Bose–Hubbard model on the zigzag chain at fixed chemical potential: moment bootstrap

Each site of the infinite zigzag chain (short bonds join i to i + 1, and long bonds i to i + 2) holds any number of bosons, n = b†b. A site has 2 short bonds and 2 long bonds.
H = −Σ_short (b_i†b_j + h.c.) − ½ Σ_long (b_i†b_j + h.c.) + 10 Σ n_i(n_i − 1) − 14 Σ n_i.
Bound e, the lowest energy per site over all particle numbers.

Bounds and proved ranges are rounded outwards (lower ends down, upper ends up). Gaps come from the rounded bounds.

For a first lower bound, dropping (b_i − b_j)†(b_i − b_j) ≥ 0 from every bond leaves 10n(n − 1) − 17n on each site. For n = 0, 1, 2, … this convex function starts 0, −17, −14, 9, so e ≥ −17.

Trial states give the upper bounds −14.082 from a mean-field product with ⟨n⟩ = 1.09 and |⟨b⟩| = 0.54; −14.222 from a product of clusters of 4 sites; −14.235, −14.304, −14.309 and −14.310 from matrix-product states of bond dimension 2, 4, 8 and 12.

The bootstrap works with the moments of a large periodic lattice's ground state, which stays a ground state when averaged over the space group, complex conjugation and the global phase. Let 1 be a neighbour of site 0 across a short bond and 2 be a neighbour across a long bond, and average over the choices. Then
e = −14⟨n⟩ + 10⟨b†²b²⟩ − 2⟨b₀†b₁⟩ − ⟨b₀†b₂⟩.
Minimizing this under constraints that the ground state obeys gives a lower bound. For any operators O, the matrix ⟨O†O′⟩ is positive (positivity), and ⟨[H, O]⟩ = 0 (stationarity). As no O can lower the energy, the matrix G(O, O′) = ½⟨O†[H, O′] + O′†[H, O]⟩ is positive too (stability). For example,
G(b, b) = 14⟨n⟩ − 20⟨b†²b²⟩ + 2⟨b₀†b₁⟩ + ⟨b₀†b₂⟩
G(b†, b†) = −14 + 26⟨n⟩ + 20⟨b†²b²⟩ − 2⟨b₀†b₁⟩ − ⟨b₀†b₂⟩
G(n, n) = 2⟨b₀†b₁⟩ + ⟨b₀†b₂⟩
G(b², b²) = 8⟨b†²b²⟩ − 40⟨b†³b³⟩ + 4⟨b₀†²b₀b₁⟩ + 2⟨b₀†²b₀b₂⟩
G(b†b², b†b²) = −6⟨b†²b²⟩ − 46⟨b†³b³⟩ − 20⟨b†⁴b⁴⟩ + 4⟨b₀†²b₀b₁⟩ + 2⟨b₀†²b₀b₂⟩ + 2⟨b₀†³b₀²b₁⟩ + ⟨b₀†³b₀²b₂⟩
G(b†², b†²) = −16 + 208⟨n⟩ + 232⟨b†²b²⟩ + 40⟨b†³b³⟩ − 8⟨b₀†b₁⟩ − 4⟨b₀†b₂⟩ − 4⟨b₀†²b₀b₁⟩ − 2⟨b₀†²b₀b₂⟩
G(b, b†b²) = −6⟨b†²b²⟩ − 20⟨b†³b³⟩ + 2⟨b₀†²b₀b₁⟩ + ⟨b₀†²b₀b₂⟩

The first rung is positivity for the operators 1, b₀², b₀³, and b, b† and n on site 0 and its 4 neighbours. Later rungs add stationarity and stability, which grow with the moments in use, and these groups of operators with their adjoints (not counting any that the first rung has):
hops (8 operators): b_i†b_j, n_j on bonds at site 0
far (48 operators): b within seven steps
two-step (20 operators): b_i†b_k for two-step paths that contain site 0, other than the hops
cubics (42 operators): b_i, n_i b_i, n_i b_j, b_i†b_j² on the hops' bonds
pairs (17 operators): b_i², b_i b_j there
quartics (25 operators): b_i†²b_i², b_i†²b_i b_j, n_i n_j there
integers: ⟨O†(n₀ − m)(n₀ − m − 1)O′⟩ is positive, for m = 0…3 and O of degree 2 or less
Each dual certificate is checked in interval arithmetic. Its residual is controlled by a priori bounds ⟨b†ᵏbᵏ⟩ ≤ 1.9, 1.6, 0.67, 0.24, … for k = 1, 2, …, which follow from G(bᵏ, bᵏ) ≥ 0.

Each row keeps the earlier constraints. Where there was a choice, the first column shows the gap that each candidate would leave, and the best was taken. Gaps to −14.310 are relative to the size of the best trial state's hopping energy, which is 1.02.
gap if added | added | moments | largest matrix | e ≥ | gap | seconds (other candidates excluded)
– | first rung | 11 | 6 | −18.226 | 384% | 0.02
– | stationarity and stability | 17 | 6 | −18.226 | 384% | 0.02
hops 78%, far 384%, two-step 113%, cubics 113%, pairs 384%, quartics 165%, integers 264% | hops | 84 | 14 | −15.106 | 78% | 0.06
far 78%, two-step 65%, cubics 74%, pairs 77%, quartics 15%, integers 73% | quartics | 221 | 39 | −14.467 | 15% | 0.2
far 15%, two-step 11%, cubics 13%, pairs 15%, integers 14% | two-step | 407 | 59 | −14.426 | 11% | 0.5
far 11%, cubics 10%, pairs 11%, integers 10% | integers | 441 | 59 | −14.414 | 10% | 0.7
far 10%, cubics 7.8%, pairs 9.8% | cubics | 610 | 59 | −14.390 | 7.8% | 1
far 7.5%, pairs 7.7% | far | 1191 | 59 | −14.386 | 7.5% | 6
– | pairs | 1191 | 59 | −14.384 | 7.3% | 7
The last rung has 175 stationarity equations. Its gap is 58% without stability, 21%* without quartics, 11% without hops, 9.8% without cubics, 9.7% without integers, 9.3% without two-step, 8.9% without stationarity, 7.7% without far and 7.5% without pairs. An asterisk means that the solver stalled short of the optimum, and the entry is the best that was certified with those constraints or some of them.

Some optimal moments of the first and last rungs follow. They are uncertified, and quantities at an optimum use their unrounded values. Extremizing a moment on the last rung, with the energy held below the best trial state's, proves a range for it. A dash marks a first-rung moment that isn't in e, or a range that wasn't calculated.
moment | first rung | last rung | proved range
⟨n⟩ | 1.35 | 1.13 | 1.00 to 1.22
⟨b†²b²⟩ | 0.47 | 0.28 | 0.03 to 0.46
⟨b₀†b₁⟩ | 1.35 | 0.50 | 0.24 to 0.66
⟨b₀†b₂⟩ | 1.350 | 0.457 | –
⟨n₀n₁⟩ | – | 1.235 | –
⟨b†³b³⟩ | – | 0.004 | –
At the last optimum, G(b, b†b²)² ≤ G(b, b) G(b†b², b†b²) reads 0.622² ≤ 11.6 × 0.473. The bounds leave open whether the density is exactly 1. In all, −14.384 ≤ e ≤ −14.310. Fitted to the last rung's moments, the operator A ≈ b₀ + 5.07n₀b₀ − 0.76 Σ_short b_j + 0.39 Σ_long b_j + 0.075n₀ Σ_short b_j − 0.18n₀ Σ_long b_j − 3.18 Σ_short n_j b_j + 0.6 Σ_long n_j b_j has ⟨A†A⟩ = 0.027 before rounding, against 1.1 for its first term alone, so its square is a nearly tight constraint.

With stationarity, stability, hops, quartics and two-step added, at other chemical potentials:
coefficient of Σ n | e ≥ | trial state's e | ⟨n⟩
−4 | −4.44 | −4.30 | 0.85 to 1.01
−9 | −9.349 | −9.301 | 0.963 to 1.013
−19 | −21.06 | −20.75 | 1.30 to 1.74
−24 | −29.73 | −29.18 | 1.62 to 2.01